Delsarte–Yudin and Cohn–Woo three-point bounds for 9 axes on ℝP⁶ with the Yukawa repulsion exp(−2.5r)/r

N = 9 undirected axes in ℝ⁷ act as classical particles. Two at an angle θ have the distance r = sin θ. The energy E sums exp(−2.5r)/r over all 36 pairs, and E₀ is its minimum.

Bounds are rounded outwards (lower ones down, upper ones up). The percentages that pairs and triples leave or close come from the printed bounds.

Write exp(−2.5r)/r as f(t), with t = cos²θ. The zonal polynomials of ℝP⁶ are P₁ = (7t − 1)/6, P₂ = (33t² − 18t + 1)/16, P₃ = (143t³ − 143t² + 33t − 1)/32, P₄ = (4199t⁴ − 6188t³ + 2730t² − 364t + 7)/384, … By the addition theorem, each structure factor S_k = 1 + (2/9) Σ_pairs P_k(t) is a sum of squares. For h = Σ c_k P_k,
E = 40.5 c₀ − 4.5 h(1) + Σ_pairs (f − h) + 4.5 Σ_(k≥1) c_k S_k,
so E₀ ≥ 40.5 c₀ − 4.5 h(1) if h ≤ f and c₁, c₂, … ≥ 0.

Where should h touch f? The uniform moments are ⟨t^j⟩ = 1/7, 1/21, … If S₁ to S_m vanished, a particle's 8 partners would have Σ t^j = 9⟨t^j⟩ − 1 = 2/7, −4/7, … up to j = m. Rule m, the Gauss or Radau quadrature for these sums, puts w partners at each root t of a polynomial. As f's derivatives are nonnegative, its Hermite interpolant there is an h ≤ f. Each has c_k ≥ 0, and proves E₀ ≥ 4.5 Σ w f. The last column is the rule's own 1 + Σ w P_(m+1)(t), which no real configuration can make negative. All entries are calculated from the unrounded t and w.
m | polynomial | t (w) | f(t) | lower bound | S_(m+1)
1 | 28t − 1 | 1/28 (8) | 0.08744 | 3.14795 | 1.2
At m = 2, the rule has a root outside (0, 1). Rule 1 has S₃ = 1.0, S₄ = 0.94, S₅ = 1.1, S₆ = 0.94, S₇ = 1.0, and nothing negative up to k = 12, so by duality those degrees add nothing.

The tangent at t = 0.04 is, to 6 decimals,
h = 0.088118 + 0.158314(t − 0.04)
= 0.081785 + 0.158314t
= 0.104402 + 0.135697 P₁.
Here f − h = (t − 0.04)² f⁽²⁾(ξ)/2 ≥ 0, h(1) = 0.240099 and E₀ ≥ 3.1478.

Rule 1 needs equiangular axes with Σ_z (x·z)(z·y) = (9/7) x·y. Among the 7 triangles on a pair, positive minus negative products of cosines would number (−5/7)/√t = −3.7796, so 1.6102 would be positive, which isn't an integer. About one particle, each of its partners would see others at azimuthal cosines 0.159 (×1.61), −0.233 (×5.39), so (from the unrounded values) their structure factors on S⁵ would start 0, 0, 1.5, 1.18, 0.74, 1.05.

For three distinct particles x, y, z let u = x·y, v = x·z, p = y·z − uv and q = (1 − u²)(1 − v²). The zonal polynomials of the azimuths about x become Q₀ = 1, Q₁ = p, Q₂ = (6p² − q)/5, Q₃ = (8p³ − 3pq)/5, Q₄ = (80p⁴ − 48p²q + 3q²)/35, Q₅ = (24p⁵ − 20p³q + 3pq²)/7, … Averaged over triples, for i, j of the parity of k, M_k[i, j] = 7⟨u^i v^j Q_k⟩ + ⟨u^(i+j) (1 − u²)^k⟩ is positive semidefinite, by the same addition theorem, and the Gram determinant requires q ≥ p². A semidefinite program adds this up to total degree D, and interval arithmetic verifies its bound (D = 20 lost precision and is left out).
D | moments | nearest shells t (w) with w > 0.06, uncertified | lower bound | seconds
8 | 14 | 0.04 (8) | no gain | 0.2
12 | 33 | 0.04 (8) | no gain | 0.3
16 | 63 | 0.04 (8) | no gain | 1.1

The best of 1000 numerical descents has, numerically, the same distances around every particle. Its pairs lie at t = 0.023 (×27), 0.073 (×9), where f = 0.08555, 0.09359 (at the unrounded t). Its verified energy gives 3.14795 ≤ E₀ ≤ 3.15203. Random positions average 4.353, so the correlation energy (the amount that the upper bound saves) is 1.201. Pairs alone leave 0.34% of the correlation energy. Triples close 0% of that at D = 8, 0% at D = 12 and 0% at D = 16, leaving 0.34%.